Sums of squares for the gap of a qutrit chain with a matrix-product ground state

On an infinite chain with the states |0⟩, |1⟩, |2⟩, Ω has amplitudes ⋯A(s₁)A(s₂)⋯, where
A(0) = [[1,−1], [1,1]]
A(1) = [[1,1], [1,2]]
A(2) = [[1,2], [−1,−1]]
In H = Σhᵢ, each h projects 2 adjacent sites on the kernel of their density matrix in Ω. Bound the bulk gap Δ.

All bounds are rounded outwards (lower ones down, upper ones up). The percentage width comes from the printed bounds, as does the percentage after “at least”, which is rounded down.

The entries of A(s₁)A(s₂) give the 2-site states that occur in Ω:
(1,1): 2|02⟩ + 2|10⟩ + 2|11⟩ + 3|20⟩ + 3|21⟩ − |22⟩
(1,2): −2|00⟩ − |01⟩ + 3|02⟩ + 3|11⟩ + |12⟩ + |20⟩ + 5|21⟩
(2,1): 2|00⟩ + 2|01⟩ + 3|10⟩ + 3|11⟩ − |12⟩ − 2|20⟩ − 2|21⟩
(2,2): 3|01⟩ + |02⟩ + |10⟩ + 5|11⟩ − 3|21⟩ − |22⟩
They span 4 of 9 dimensions. Products of length 2 span all 2×2 matrices and 3 sites have exactly 4 zero-energy states. So on any longer stretch those differ only by their end indices, and Ω is the infinite chain's only one. The range of h is the orthogonal complement, spanned by these vectors:
|00⟩ + |02⟩ − |10⟩ − |12⟩
|00⟩ + 2|12⟩
|00⟩ − 2|02⟩ − |10⟩ + |11⟩ + |21⟩ − |22⟩
|01⟩ + |20⟩ + 3|22⟩
2|01⟩ − |11⟩ + |12⟩ − |20⟩ + |21⟩ − 2|22⟩

The transfer map E(X) = ΣA(s)XA(s)ᵀ is [[3,2,2,6], [1,2,−2,−1], [1,−2,2,−1], [3,4,4,6]] on X₁₁,X₁₂,X₂₁,X₂₂. From (x − 4)(x − 9)(x² + 4) = 0 its top eigenvalue is λ = 9, with left eigenvector L = [[7,6], [6,10]] and right R = diag(1, 1). The next in modulus is 4, so the correlation length is 1.23.

One site has density matrix [[34,36,−9], [36,100,9], [−9,9,19]]/153. A single mode Σₓe^(ikx)(Oₓ − ⟨O⟩)Ω is orthogonal to Ω, so Δ is at most its energy f/S, where f and S are the Fourier sums over all x of ⟨O₀†HOₓ⟩ and of the connected Cₓ = ⟨O₀†Oₓ⟩. Cₓ and S come from unrounded values:
O | ⟨O⟩ | C₀, C₁, C₂ | f | k | S | Δ ≤
|0⟩⟨0| | 2/9 | 14/81, 0, 0 | 0.209 − 0.00425 cos k | 0 | 14/81 | 1.19
|0⟩⟨1| | 4/17 | 0.598, 20/867, 0.0126 | 0.5747 − (568/4165) cos k | 0 | 0.7049 | 0.622
|0⟩⟨2| | −1/17 | 314/2601, 76/2601, 0.00784 | 0.1483 + 0.02203 cos k | 0 | 0.2052 | 0.831
|1⟩⟨0| | 4/17 | 434/2601, 20/867, 0.0126 | 0.156 + 0.00707 cos k | 0 | 0.274 | 0.596
|1⟩⟨1| | 100/153 | 0.226, 179/2601, 0.00709 | 0.242 + 0.105 cos k | 0 | 0.371 | 0.936
|1⟩⟨2| | 1/17 | 314/2601, 0.0103, 0.0208 | 0.09101 − 0.02355 cos k | 0 | 0.2167 | 0.312
|2⟩⟨0| | −1/17 | 569/2601, 76/2601, 0.00784 | 0.27400 + 0.024671 cos k | 0 | 0.30323 | 0.985
|2⟩⟨1| | 1/17 | 0.650, 0.0103, 0.0208 | 0.6809 − 0.1134 cos k | 0 | 0.7461 | 0.761
|2⟩⟨2| | 19/153 | 0.109, −8/2601, −8/2601 | 0.1248 − 0.01594 cos k | π/3 | 0.1083 | 1.08
Optimizing a plane wave of one tensor B that replaces the A's on 1, 2, 3, 4, 5 sites (8, 24, 72, 216, 648 parameters, 2 s) gives Δ ≤ 0.1249, 0.12269, 0.12262, 0.12261, 0.12261 at k = 0.

Lower bounds. Let εₘ be the least nonzero level of m consecutive terms with open ends. Terms more than 1 apart commute, so their products are ≥ 0, and ‖h‖ ≤ 1. Squaring the block and adding its translates, as Knabe did, then gives Δ ≥ (mεₘ − 1)/(m − 1), which no length below makes positive. More flexibly, a semidefinite program makes Σᵢⱼhᵢhⱼ/(m − |i − j|) − γΣhᵢ/m + Y⊗1 − 1⊗Y ≥ 0 on the block, where Y acts on the excited states of m − 1 terms, within each class of strings that they connect. Over all translates Y cancels and only distant products are missing, so H² ≥ γH and Δ ≥ γ.
m | largest matrix | εₘ ≥ | unknowns in Y | γ | seconds
2 | 27 | 0.2985 | 15 | 0.0582 | 0.01
3 | 81 | 0.2186 | 276 | 0.1199 | 0.09
4 | 243 | 0.1845 | 3003 | 0.12196 | 6

What mattered at m = 3. Each version of that inequality is limited by a worst block state (uncertified), whose products at distance 0, 1, … add up to about the best γ, in units of its energy. With Y = 0 it has 27, 50, 23% of its energy on successive terms, whereas Y forces equal shares.
version | products by distance | γ
Y = 0 | 1.000, −1.175, 0.012 | none
no products beyond distance 1 | 1.0000, −0.9144 | 0.0856
full | 1.000, −0.895, 0.015 | 0.1199

So 0.12196 ≤ Δ ≤ 0.12261, a width of 0.53% of the upper bound. The level ε₄ exceeds Δ by at least 50%. A ring of 9 sites has gap 0.123 (uncertified), but these bounds are for the infinite chain.